A biaxial molecular magnet of spin 5 in a tilted field: bounds from sums of squares

A giant spin has the anisotropy D S_z² + E′(S_x² − S_y²), with D = 1 and E′ = 0.3, so that y is its easy axis and z its hard one. The Zeeman field is (12, 0, 5). On the 11 states of S = 5, with [S_x, S_y] = iS_z,
H = 0.3 S_x² − 0.3 S_y² + S_z² − 12 S_x − 5 S_z.
Bound the lowest eigenvalue E.

Bounds are rounded outwards (lower ones down, upper ones up). Gaps and percentages come from the printed numbers, unless stated otherwise.

A coherent state along the unit vector n has ⟨S_x²⟩ = 22.5 n_x² + 2.5, so ⟨H⟩ = 6.75 n_x² − 6.75 n_y² + 22.5 n_z² − 60 n_x − 25 n_z + 2.5. At n = (√0.9271, 0, 0.27), E ≤ −54.123. At the unrounded minimum the curvatures of ⟨H⟩/S are 7.0508 and 18.303, so harmonic fluctuations would lower its −54.1240 by (√18.303 − √7.0508)²/4, to −54.7824 (uncertified). With m the projection on the unrounded best n, the states m = 4 and 3 lie 12.7 and 25.4 above m = 5, and |⟨5|H|3⟩| ≈ 4.19. Mixing m ≥ 3 gives E ≤ −54.7994, m ≥ 1 gives E ≤ −54.8337 and m ≥ −3 gives E ≤ −54.8348.

Berezin–Lieb. H is an integral over coherent-state projectors, which resolve the identity, of a function found by S_x → 6 n_x and S_x² → 6·6.5 n_x² − 3. So E is at least that function's minimum on the sphere. The function is 11.7 n_x² − 11.7 n_y² + 39 n_z² − 72 n_x − 30 n_z − 3. Adding 25.35 (n² − 1) and completing squares, E ≥ −3 − 25.35 − 36²/37.05 − 15²/64.35 ≥ −66.827.

Real squares. Adding 0.83 times the Casimir S_x² + S_y² + S_z² = 30 gives H + 24.9 = 1.13 S_x² + 0.53 S_y² + 1.83 S_z² − 12 S_x − 5 S_z. Completing each square, E ≥ −24.9 − 6²/1.13 − 2.5²/1.83 ≥ −60.174. Equality would need the sharp values S_x ≈ 5.31, S_y = 0 and S_z ≈ 1.37, against ΔS_y ΔS_z ≥ |⟨S_x⟩|/2 ≈ 2.655.

Complex squares are positive too, and bring in the commutators:
A = 1.17 S_x + 0.2 iS_y − 5.5, A†A = 1.3689 S_x² + 0.04 S_y² − 12.87 S_x − 0.234 S_z + 30.25,
B = 1.87 S_z − iS_y − 2.4, B†B = S_y² + 3.4969 S_z² − 1.87 S_x − 8.976 S_z + 5.76.
With 0.87 times the Casimir,
H + 26.1 = 1.17 S_x² + 0.57 S_y² + 1.87 S_z² − 12 S_x − 5 S_z = A†A/1.17 + B†B/1.87 + r S_y² − 5.5²/1.17 − 2.4²/1.87,
where r = 0.57 − 0.2²/1.17 − 1²/1.87 ≈ 0.0011 > 0. So E ≥ −26.1 − 5.5²/1.17 − 2.4²/1.87 ≥ −55.035.

Diagonalization gives E ≤ −54.834838, which is about 0.711 below the best coherent state's −54.1240. Gaps are shares of that 0.711. The ground state's unrounded moments give ⟨A†A/1.17⟩ ≈ 0.14, ⟨B†B/1.87⟩ ≈ 0.054 and ⟨r S_y²⟩ ≈ 0.0041. The harmonic estimate is too high by 7.4%. The best sums of squares of polynomials of degree d in the spin give these bounds, beside the (uncertified) moments of their dual solutions. Each row has its own certificate, which isn't printed, so d = 1 can beat the rounded squares above.
d | operators | E ≥ | gap | ⟨S_x²⟩ | ⟨S_y²⟩ | ⟨S_z²⟩ | ⟨S_x⟩ | ⟨S_z⟩ | time
1 | 4 | −55.024430 | 27% | 22.62 | 4.43 | 2.96 | 4.75 | 1.30 | 20 ms
2 | 9 | −54.834840 | 0.00028% | 22.94 | 3.90 | 3.16 | 4.77 | 1.30 | 50 ms
exact | – | −54.834839 | – | 22.94 | 3.90 | 3.16 | 4.77 | 1.30 | –

For other spins, with the linear terms multiplied by S/5, the energy, that scale and each method's gap are below. The row S = 5 uses the figures above, and the others unrounded ones.
S | E ≤ | scale | Berezin–Lieb | real squares | d = 1 | d = 2
5/2 | −13.431 | 0.306 | 1979% | 848% | 58% | ≤0.01%
5 | −54.834 | 0.711 | 1687% | 751% | 27% | 0.00028%
10 | −221.284 | 1.53 | 1556% | 708% | 13% | ≤0.01%
20 | −888.715 | 3.19 | 1494% | 687% | 6.3% | ≤0.01%